Lowest level of a quantum-well structure with 350 meV barriers

In this cross-section the outer rectangles reach to infinity. The inner columns are 3, 5 and 4 nm wide, and the inner rows, from the top, 5 and 3 nm high.

  1    2    3    4    5
 [6]  [7]  [8]  [9] [10]
 11  [12]  13  [14]  15
 16   17   18   19   20

Brackets mark the well material, with V = 0 and effective mass m = 0.067. Elsewhere V = 350 meV and m = 0.1. Bound the lowest level E of −∇·c∇ + V in the plane, where c = (38.1/m) meV·nm², and its binding energy below the continuum of the quantum wells. Then bound the probabilities of some well-occupied rectangles.

Bounds, including those on the binding energy and probabilities, are rounded outwards (lower ones down, upper ones up). Gaps, binding energies and the probabilities' ranges come from the printed bounds.

In meV and nm, c = 568.7 in the well and 381.0 outside. Motion along any one column or row costs at least that line's one-dimensional lowest level ε.

line | well widths | ε ≥
column 1, 6, 11, 16 | 5 nm | 84.8
column 2, 7, 12, 17 | 8 nm | 45.3
column 3, 8, 13, 18 | 5 nm | 84.8
column 4, 9, 14, 19 | 8 nm | 45.3
column 5, 10, 15, 20 | 5 nm | 84.8
row 1, 2, 3, 4, 5 | no well | 350
row 6, 7, 8, 9, 10 | unbounded | 0
row 11, 12, 13, 14, 15 | 3 nm and 4 nm | 109.9
row 16, 17, 18, 19, 20 | no well | 350

The outermost lines put the continuum's edge between 84.889 and 84.890. With ε as the potential along the other axis, and the smaller c throughout, the adiabatic bound is E ≥ 71.2 by columns and 58.0 by rows. Hard walls around a 5 nm strip give E ≤ 568.7×π²/25 ≤ 224.6, too high to show binding.

Hersch's method gives each shared border its own number p, and adds p∫ψ² over that border to the energy on one side and −p∫ψ² on the other, which changes nothing in total. Each rectangle then separates into intervals with these Robin coefficients at their ends (c∂ψ/∂n + pψ = 0), and E is at least the lowest rectangle's level. The table gives each interval's two coefficients and its ground state, with rounded constants and coordinates measured within the rectangle, and adds up the exact levels, each rounded down.

rectangle | x ends: ground state | y ends: ground state | level ≥
1 | (open, −30): exp(0.0787x) | (−320, open): exp(−0.840y) | 350 − 2.4 − 268.8 = 78.8
2 | (30, −28): sinh(0.0634x + 1.1) | (−320, open): exp(−0.840y) | 350 − 1.6 − 268.8 = 79.6
3 | (28, 8): cos(0.133x − 0.51) | (−326, open): exp(−0.856y) | 350 + 6.7 − 279.0 = 77.7
4 | (−8, 26): cos(0.0988x + 0.21) | (−324, open): exp(−0.850y) | 350 + 3.7 − 275.6 = 78.1
5 | (−26, open): exp(−0.0682x) | (−320, open): exp(−0.840y) | 350 − 1.8 − 268.8 = 79.4
6 | (open, −58): exp(0.102x) | (290, 320): cos(0.381y − 0.93) | −6.0 + 82.5 = 76.5
7 | (58, −12): cos(0.151x − 0.59) | (142, 320): sin(0.335(5−y) + 0.54) | 13.0 + 63.7 = 76.7
8 | (12, −22): cosh(0.0668x + 0.33) | (254, 326): sin(0.374(5−y) + 0.58) | −2.6 + 79.3 = 76.7
9 | (22, 56): cos(0.179x − 0.21) | (110, 324): sin(0.320(5−y) + 0.51) | 18.2 + 58.3 = 76.5
10 | (−56, open): exp(−0.0985x) | (286, 320): cos(0.380y − 0.92) | −5.6 + 82.1 = 76.5
11 | (open, −140): exp(0.367x) | (232, −290): cosh(0.763y + 1.1) | 350 − 51.5 − 221.8 = 76.7
12 | (140, 160): cos(0.393x − 0.56) | (382, −142): sinh(0.138y + 0.21) | 87.9 − 10.9 = 77.0
13 | (−160, −176): cosh(0.516x − 1.1) | (214, −254): cosh(0.669y + 1.2) | 350 − 101.6 − 170.5 = 77.9
14 | (176, 148): cos(0.345x − 0.73) | (366, −110): sin(0.133y + 0.20) | 67.5 + 9.9 = 77.4
15 | (−148, open): exp(−0.388x) | (224, −286): cosh(0.753y + 1.0) | 350 − 57.5 − 215.9 = 76.6
16 | (open, −224): exp(0.588x) | (open, −232): exp(0.609y) | 350 − 131.7 − 141.3 = 77.0
17 | (224, 212): cos(0.542x − 0.83) | (open, −382): exp(1.00y) | 350 + 111.8 − 383.1 = 78.7
18 | (−212, −226): cosh(0.630x − 1.4) | (open, −214): exp(0.562y) | 350 − 151.1 − 120.2 = 78.7
19 | (226, 232): cos(0.459x − 0.91) | (open, −366): exp(0.961y) | 350 + 80.3 − 351.6 = 78.7
20 | (−232, open): exp(−0.609x) | (open, −224): exp(0.588y) | 350 − 141.3 − 131.7 = 77.0

Hence E ≥ 76.5, set by rectangles 6, 9 and 10. Subdividing tightens this. Each row below uses the optimal p on its grid for the lower bound, and Rayleigh–Ritz with piecewise biquadratic functions for the upper one. Those end in exponential tails.

parts per inner side | per open side | numbers p | lower | upper | gap/binding | time
1 | 1 | 31 | 76.84 | 80.07 | 50% | 8 ms
2 | 2 | 142 | 77.90 | 78.65 | 12% | 30 ms
4 | 4 | 604 | 78.26 | 78.46 | 3.1% | 80 ms
8 | 8 | 2488 | 78.379 | 78.424 | 0.70% | 0.4 s
16 | 17 | 10676 | 78.409 | 78.421 | 0.19% | 2.1 s

It binds by 6.468 to 6.481 meV (the table divides by the first), where the adiabatic bound allows 13.7 and the certificate 8.4.

Add a potential ±v where the ground state has probability P. As a trial state it gives E(±v) ≤ E ± vP, so with E ≤ 78.421, Hersch's lower bounds on E(+v) and E(−v) confine P.

place | v | E(+v) ≥ | E(−v) ≥ | proved range of P | best trial state
8 | 2 | 78.801 | 77.940 | 19.0% to 24.1% | 21.5%
9 | 2 | 78.773 | 77.966 | 17.6% to 22.8% | 20.2%
10 | 2 | 78.748 | 77.946 | 16.3% to 23.8% | 20.0%
6 | 2 | 78.620 | 78.085 | 9.9% to 16.8% | 13.3%
the barrier | 5 | 78.796 | 77.956 | 7.5% to 9.3% | 8.4%